Energy bounds for the spin-1 Heisenberg chain with bonds from the substitution A → ABAB, B → A

An infinite chain has spins Sₙ of length 1 (ħ = 1). A bond of type A adds 0.5 Sₙ·Sₙ₊₁ to H, and one of type B adds Sₙ·Sₙ₊₁. The letters are those of the infinite word that A → ABAB, B → A generates. Bound the ground-state energy per site, e.

Bounds are rounded outwards (lower ones down, upper ones up). Gaps come from the printed bounds.

The word begins ABABAABABAABABABABAABABA. The letter counts transform by [[2, 1], [2, 0]], with leading eigenvalue 1 + √3, so A and B have frequencies √3/3 and (3 − √3)/3. Counting longer words in the substituted ones gives theirs likewise. Share each term equally among the windows of three spins that hold it. H is the sum of the windows' operators, so e is at least the mean of their lowest levels.

bonds | frequency | operator | lowest level
AA | (−3 + 2√3)/3 | 0.25 S₁·S₂ + 0.25 S₂·S₃ | −0.75
AB | (3 − √3)/3 | 0.25 S₁·S₂ + 0.5 S₂·S₃ | −(2 + √7)/4 ≈ −1.1614
BA | (3 − √3)/3 | 0.5 S₁·S₂ + 0.25 S₂·S₃ | −(2 + √7)/4 ≈ −1.1614

So e ≥ −1.0978.

On four spins equal shares give −1.1286. Shares may depend on the word, if they still add up along the chain. These optimized and rounded ones do better:

bonds | frequency | operator | lowest level
AAB | (−3 + 2√3)/3 | 0.5 S₂·S₃ + 0.5 S₃·S₄ | −1.5
ABA | (3 − √3)/3 | 0 | 0
BAA | (−3 + 2√3)/3 | 0.5 S₁·S₂ + 0.5 S₂·S₃ | −1.5
BAB | 2 − √3 | 0.5 S₁·S₂ + 0.5 S₂·S₃ + 0.5 S₃·S₄ | −(2 + √7)/2 ≈ −2.3229

So e ≥ −1.0866.

On five spins equal shares give −1.0696. These optimized and rounded ones do better:

bonds | frequency | operator | lowest level
AABA | (−3 + 2√3)/3 | 0.05 S₁·S₂ + 0.15 S₂·S₃ + 0.25 S₃·S₄ + 0.1 S₄·S₅ | −0.7959
ABAA | (−3 + 2√3)/3 | 0.1 S₁·S₂ + 0.25 S₂·S₃ + 0.15 S₃·S₄ + 0.05 S₄·S₅ | −0.7959
ABAB | 2 − √3 | 0.1 S₁·S₂ + 0.35 S₂·S₃ + 0.15 S₃·S₄ + 0.15 S₄·S₅ | −1.1199
BAAB | (−3 + 2√3)/3 | 0.25 S₁·S₂ + 0.2 S₂·S₃ + 0.2 S₃·S₄ + 0.25 S₄·S₅ | −1.3285
BABA | 2 − √3 | 0.15 S₁·S₂ + 0.15 S₂·S₃ + 0.35 S₃·S₄ + 0.1 S₄·S₅ | −1.1199

So e ≥ −1.0520.

From above, cut the chain into blocks in symmetrized ground states, so that cut bonds average to zero. For example, open blocks have ground energies −1.000 for A, −2.000 for B, −3.229 for AAB, −3.000 for ABA and −4.175 for BAB. Optimized cuts give e ≤ −0.845 for blocks of up to 2 spins, −0.918 for 4, −0.958 for 6, −0.977 for 8 and −0.985 for 10. With up to six, the main blocks are BABAB (34% of the spins), ABABA (29%) and BAAB (28%). After 7 substitutions A and B become blocks of 1552 and 568 spins that tile the chain with the frequencies of A and B. On them, matrix-product states of bond dimension 16 have energies of at most −1584.83 and −580.00, so the mean energy over the mean length gives e ≤ −1.021.

In the optimized lower bounds below, each window may pass to the next any operator on their common spins, which can beat the shares printed above. A gap is the distance to −1.021, as a fraction of |e| ≈ 1.021.

spins | words | equal shares | gap | optimized | gap | time
3 | 3 | −1.0978 | 7.5% | −1.0978 | 7.5% | 0.2 s
4 | 4 | −1.1286 | 11% | −1.0866 | 6.4% | 0.3 s
5 | 5 | −1.0696 | 4.8% | −1.051 | 2.9% | 0.7 s
6 | 6 | −1.080 | 5.8% | −1.041 | 2.0% | 3 s

Hence −1.041 ≤ e ≤ −1.021. The lower bound comes from the optimized windows of six spins in this table, by a separate certificate that is not printed.